A one-dimensional cluster A₃BC with contact forces

The real line holds three bosons A of mass 1, one particle B of mass 1 and one particle C of mass 9. H = Σpᵢ²/2mᵢ + Σgᵢⱼδ(xᵢ − xⱼ) over ten pairs (ħ = 1), where g(AA) = −1, g(AB) = −3, g(AC) = 1 and g(BC) = −3. Is A₃BC stable, and where is the bottom E of its spectrum?

Decimal bounds, including those on the margin of stability, are rounded outwards (lower ones down, upper ones up). Percentages come from the printed bounds.

A pair of reduced mass μ has the cusp exp(−κ|x|), with κ = −μg: κ(AA) = 1 × 1/2 = 1/2, κ(AB) = 3 × 1/2 = 3/2, κ(AC) = −1 × 9/10 = −9/10 and κ(BC) = 3 × 9/10 = 27/10. So A₂ is bound at −½ × 1/2 × 1 = −1/4, AB is bound at −½ × 3/2 × 3 = −9/4 and BC is bound at −½ × 27/10 × 3 = −81/20.

Hall–Post: the internal kinetic energy is the sum of the pairs' relative ones with weights (mᵢ + mⱼ)/13, and each weight divides that pair's energy. Dropping the AC repulsion leaves E ≥ −3 × (1/4)/(2/13) − 3 × (9/4)/(2/13) − (81/20)/(10/13) = −10803/200 = −54.0150.

Barta: E is at least the least Hψ/ψ of any positive ψ. The product ψ of the ten cusps cancels every δ, and decays in each gap at the rate a = Σκ of the pairs spanning it. With vᵢ = −∂ᵢ ln ψ/mᵢ, the ten orderings up to reflection have
ordering | a | v | Hψ/ψ = −Σ½mv²
AAABC | 8/5, 11/5, 9/5, 0 | −8/5, −3/5, 2/5, 9/5, 0 | −79/25
AAACB | 8/5, 11/5, 9/5, 36/5 | −8/5, −3/5, 2/5, −3/5, 36/5 | −727/25
AABAC | 8/5, 11/5, 17/5, 0 | −8/5, −3/5, −6/5, 17/5, 0 | −199/25
AABCA | 8/5, 11/5, 17/5, 8/5 | −8/5, −3/5, −6/5, 1/5, 8/5 | −91/25
AACAB | 8/5, 11/5, 29/5, 36/5 | −8/5, −3/5, −2/5, −7/5, 36/5 | −727/25
AACBA | 8/5, 11/5, 29/5, 8/5 | −8/5, −3/5, −2/5, 21/5, 8/5 | −307/25
ABAAC | 8/5, 29/5, 17/5, 0 | −8/5, −21/5, 12/5, 17/5, 0 | −469/25
ABACA | 8/5, 29/5, 17/5, 8/5 | −8/5, −21/5, 12/5, 1/5, 8/5 | −361/25
ACAAB | 8/5, 17/5, 29/5, 36/5 | −8/5, −1/5, −12/5, −7/5, 36/5 | −781/25
BAAAC | 36/5, 29/5, 17/5, 0 | −36/5, 7/5, 12/5, 17/5, 0 | −889/25
The least value, in BAAAC, proves E ≥ −889/25 = −35.5600. The rate between C and A₃B is 0, so ψ is not normalizable and is no trial state.

The v need not be a gradient. Squaring ∂ᵢ + mᵢvᵢ proves E ≥ −max Σ½mv² whenever the separation speeds of two neighbours, before and after their exchange, add up to at least −2g: 2 for AA, 6 for AB, −2 for AC and 6 for BC. The optimum rounds to this, with v reversed and negated in mirror images.
ordering | v | Σ½mv²
AAABC | −3.59, −2.59, −1.59, 0.25, 0.83 | 14.19345
AAACB | −1, 0, 1, −0.54, 4.88 | 14.2194
AABAC | −2.7, −1.7, 0.11, 4.27, 0 | 14.2125
AABCA | −3.2, −2.2, −1.84, 0.49, 2.77 | 14.1497
AACAB | −1.21, −0.2, −0.32, −0.77, 5.04 | 14.2101
AACBA | −1.9, −0.89, −0.43, 3.24, 3.44 | 14.1987
ABAAC | −3.15, −2.08, 2.11, 3.11, 0 | 14.18655
ABACA | −3.18, −2.95, 2.69, 0.23, 1.35 | 14.1748
ACAAB | −0.64, −0.13, −2, −1, 4.77 | 14.1573
BAAAC | −4.45, 0.48, 1.48, 2.48, 0 | 14.18685
In AABAC, for instance, AA has 2 × 1 = 2, AB has 1.81 + 4.19 = 6 with ABAAC, BA has 4.16 + 1.84 = 6 with AAABC and AC has −4.27 + 2.28 = −1.99 with AABCA. Hence E ≥ −14.2194.

For an upper bound, let the rate in a gap depend freely on the two groups that it separates: a = 2.5 for A–A₂BC, 5.6 for B–A₃C, 2.5 for C–A₃B, 3.9 for A₂–ABC, 5.8 for AB–A₂C, 4.8 for AC–A₂B and 4.1 for BC–A₃.
ordering | probability, rounded to sum to 1 | v | Σ½mv² | contacts Σga
AAABC | 0.1713 | −2.5, −1.4, −0.2, 1.6, 5/18 | 5.752 | −2.5 − 3.9 − 12.3 − 7.5 = −26.2
AAACB | 0.0764 | −2.5, −1.4, −0.2, −1/6, 5.6 | 19.93 | −2.5 − 3.9 + 4.1 − 16.8 = −19.1
AABAC | 0.1463 | −2.5, −1.4, −0.9, 2.3, 5/18 | 7.502 | −2.5 − 11.7 − 14.4 + 2.5 = −26.1
AABCA | 0.1463 | −2.5, −1.4, −0.9, 23/90, 2.5 | 7.929 | −2.5 − 11.7 − 14.4 + 2.5 = −26.1
AACAB | 0.0540 | −2.5, −1.4, −19/90, 0.2, 5.6 | 20.01 | −2.5 + 3.9 + 5.8 − 16.8 = −9.6
AACBA | 0.1211 | −2.5, −1.4, −19/90, 3.3, 2.5 | 12.88 | −2.5 + 3.9 − 17.4 − 7.5 = −23.5
ABAAC | 0.0984 | −2.5, −3.3, 1, 2.3, 5/18 | 12.06 | −7.5 − 17.4 − 4.8 + 2.5 = −27.2
ABACA | 0.0984 | −2.5, −3.3, 1, 23/90, 2.5 | 12.49 | −7.5 − 17.4 + 4.8 + 2.5 = −17.6
ACAAB | 0.0439 | −2.5, −23/90, −1, 0.2, 5.6 | 19.62 | 2.5 + 4.8 − 5.8 − 16.8 = −15.3
BAAAC | 0.0439 | −5.6, −0.2, 1, 2.3, 5/18 | 19.19 | −16.8 − 5.8 − 4.8 + 2.5 = −24.9
The unrounded entries give E ≤ −11.5943, and sums of 3, 8 and 24 such functions, with identical particles told apart and then symmetrized, give −11.9332, −12.1534 and −12.2594 (3.7 s).

Against E ≤ −12.2594, relative gaps are 341% for Hall–Post, 190% for Barta and 16% for the unrounded v, whose bound is −14.2016 (40 ms). Dropping the AC repulsion lowers that to −17.188. Uncertified, the optimum's multipliers (and the trial state) give probability under 0.001 (0.146) to AABCA, 0.144 (0.142) to AAABC and under 0.001 (0.131) to AACBA, the trial state's three likeliest orderings, while ⟨δ⟩ is 1.41 (1.31) for AA, 1.97 (1.79) for AB, under 0.01 (1.01) for AC and 2.16 (2.46) for BC.

The same bound on the fragments gives thresholds of at least −10.9184 for C + A₃B, at least −9.6358 for A + A₂BC, at least −6.6678 for A₂ + ABC, at least −5.8196 for AC + A₂B, −101/20 for BC + A₃, at least −2.5000 for AB + A₂C and at least −1.0001 for B + A₃C. So A₃BC is stable, by at least 1.3410, or about 11% of |E|.